Temple and Lehmann bounds for a power-law potential in the p wave

In the continuum in three dimensions, H = −∇² + V(r) (ħ = 1, mass ½), with V(r) = r^(1/4). Bound the lowest level E with ℓ = 1, using N-term polynomials in r times r² e^(−0.4r) or in r² times r² e^(−0.04r²) as reduced radial functions. Errors are relative to the kinetic energy.

Bounds are rounded outwards (lower ones down, upper ones up), and Temple's parameter ρ is rounded down. Errors and the gap come from the printed numbers.

Temple's bound, E ≥ ⟨H⟩ − σ²/(ρ − ⟨H⟩) with σ² = ⟨H²⟩ − ⟨H⟩², follows from (H − E)(H − ρ) ≥ 0. It needs a ρ above ⟨H⟩ and no higher than the rest of this sector's spectrum. Interval arithmetic shows V + 2/r² ≥ 2.04388 + 0.01469061/sinh²(0.11r) − 0.70880469 sech²(0.11r). That Pöschl–Teller potential, a constant plus α²s(s − 1)/sinh²(αr) − α²b(b + 1) sech²(αr) with α = 0.11, s = 1.71 and b = 7.17, adds −α²(b − s − 2n)² to that constant for n nodes. It therefore has its second level at 2.04388 − (0.11·3.46)² ≈ 1.8990, so take ρ = 1.89. For reference, node counting gives 1.69844490 < E < 1.69844491, with a kinetic energy near 0.189. The tables give the N-term Ritz upper bound, that state's variance and Temple bound, and Lehmann's lower bound. Brackets give errors from the middle of the node count's interval.

For u = r² e^(−0.4r), Hu/u = 1.6/r − 0.16 + r^(1/4). ⟨1/r⟩ = 1/5 = 0.2 and ⟨r^(1/4)⟩ ≈ 1.551323, so ⟨H⟩ ≈ 1.711323. The square is 2.56/r² − 0.512/r + 3.2/r^(3/4) + 0.0256 − 0.32r^(1/4) + √r, so ⟨H²⟩ ≈ 0.136533 − 0.102400 + 0.934444 + 0.025600 − 0.496423 + 2.438375 ≈ 2.936129 and σ² ≈ 0.007503. Temple subtracts 0.007503/0.1787 ≈ 0.04199.
With u normalized and ru added, the matrices of 1, H and H² are S ≈ [[1, 6.25], [6.25, 46.875]], H ≈ [[1.71132, 10.7806], [10.7806, 83.0356]] and G ≈ [[2.93613, 18.618], [18.618, 147.664]]. From the unrounded entries, Ritz's equation is λ² − 3.647603λ + 3.312681 ≈ 0. Lehmann's bound, the best Temple bound in the span, is the root below ρ of det(G − ρH − λ(H − ρS)), here λ² − 4.347645λ + 4.487706 ≈ 0.
N | Ritz | its σ² | its Temple bound | Lehmann
1 | 1.712 (7.2%) | 0.00750 | 1.669 (16%) | 1.669 (16%)
2 | 1.7074 (4.7%) | 0.0111 | 1.646 (28%) | 1.686 (6.6%)
3 | 1.7021 (1.9%) | 0.00330 | 1.684 (7.6%) | 1.6966 (0.98%)
4 | 1.698804 (0.19%) | 0.000219 | 1.69765 (0.42%) | 1.69800 (0.24%)
6 | 1.698502 (0.030%) | 0.000159 | 1.69767 (0.41%) | 1.69820 (0.13%)
8 | 1.6984465 (0.00084%) | 1.58×10⁻⁶ | 1.6984382 (0.0035%) | 1.6984390 (0.0031%)
At N = 8 (90 ms), the Ritz state's innermost 1% of probability carries 14% of σ², and its outermost 1% carries 59%. The node count's ρ = 1.908 would take Lehmann's bound to 1.6984400 (0.0026%).

For u = r² e^(−0.04r²), Hu/u = 0.4 + r^(1/4) − 0.0064r². ⟨r^(1/4)⟩ ≈ 1.50285539 and ⟨r²⟩ = 125/4 = 31.25, so ⟨H⟩ ≈ 1.70285539. The square is 0.16 + 0.8r^(1/4) + √r − 0.00512r² − 0.0128r^(9/4) + 0.00004096r⁴, so ⟨H²⟩ ≈ 0.160000 + 1.202284 + 2.274963 − 0.160000 − 0.631199 + 0.056000 ≈ 2.902048 and σ² ≈ 0.002332. Temple subtracts 0.002332/0.1871 ≈ 0.01246.
Adding r²u gives S ≈ [[1, 31.25], [31.25, 1367.19]], H ≈ [[1.70286, 53.0624], [53.0624, 2414.16]] and G ≈ [[2.90205, 90.152], [90.152, 4285.16]]. From the unrounded entries, Ritz's equation is λ² − 3.650246λ + 3.316066 ≈ 0. Lehmann's is λ² − 3.782548λ + 3.536574 ≈ 0.
N | Ritz | its σ² | its Temple bound | Lehmann
1 | 1.70286 (2.3%) | 0.002332 | 1.6903 (4.3%) | 1.6903 (4.3%)
2 | 1.70262 (2.2%) | 0.00233 | 1.6901 (4.4%) | 1.6904 (4.3%)
3 | 1.69886 (0.22%) | 0.000535 | 1.6960 (1.3%) | 1.6963 (1.1%)
4 | 1.69881 (0.19%) | 0.000475 | 1.6963 (1.1%) | 1.6965 (1.0%)
6 | 1.698521 (0.040%) | 0.000166 | 1.69765 (0.42%) | 1.69771 (0.39%)
8 | 1.698471 (0.014%) | 0.0000780 | 1.69806 (0.20%) | 1.69808 (0.19%)
At N = 8 (0.1 s), the Ritz state's innermost 1% of probability carries 57% of σ², and its outermost 1% carries 5%.

With ρ = 1.89, the tables give at best 1.6984390 ≤ E ≤ 1.6984465, a gap of 0.0040%.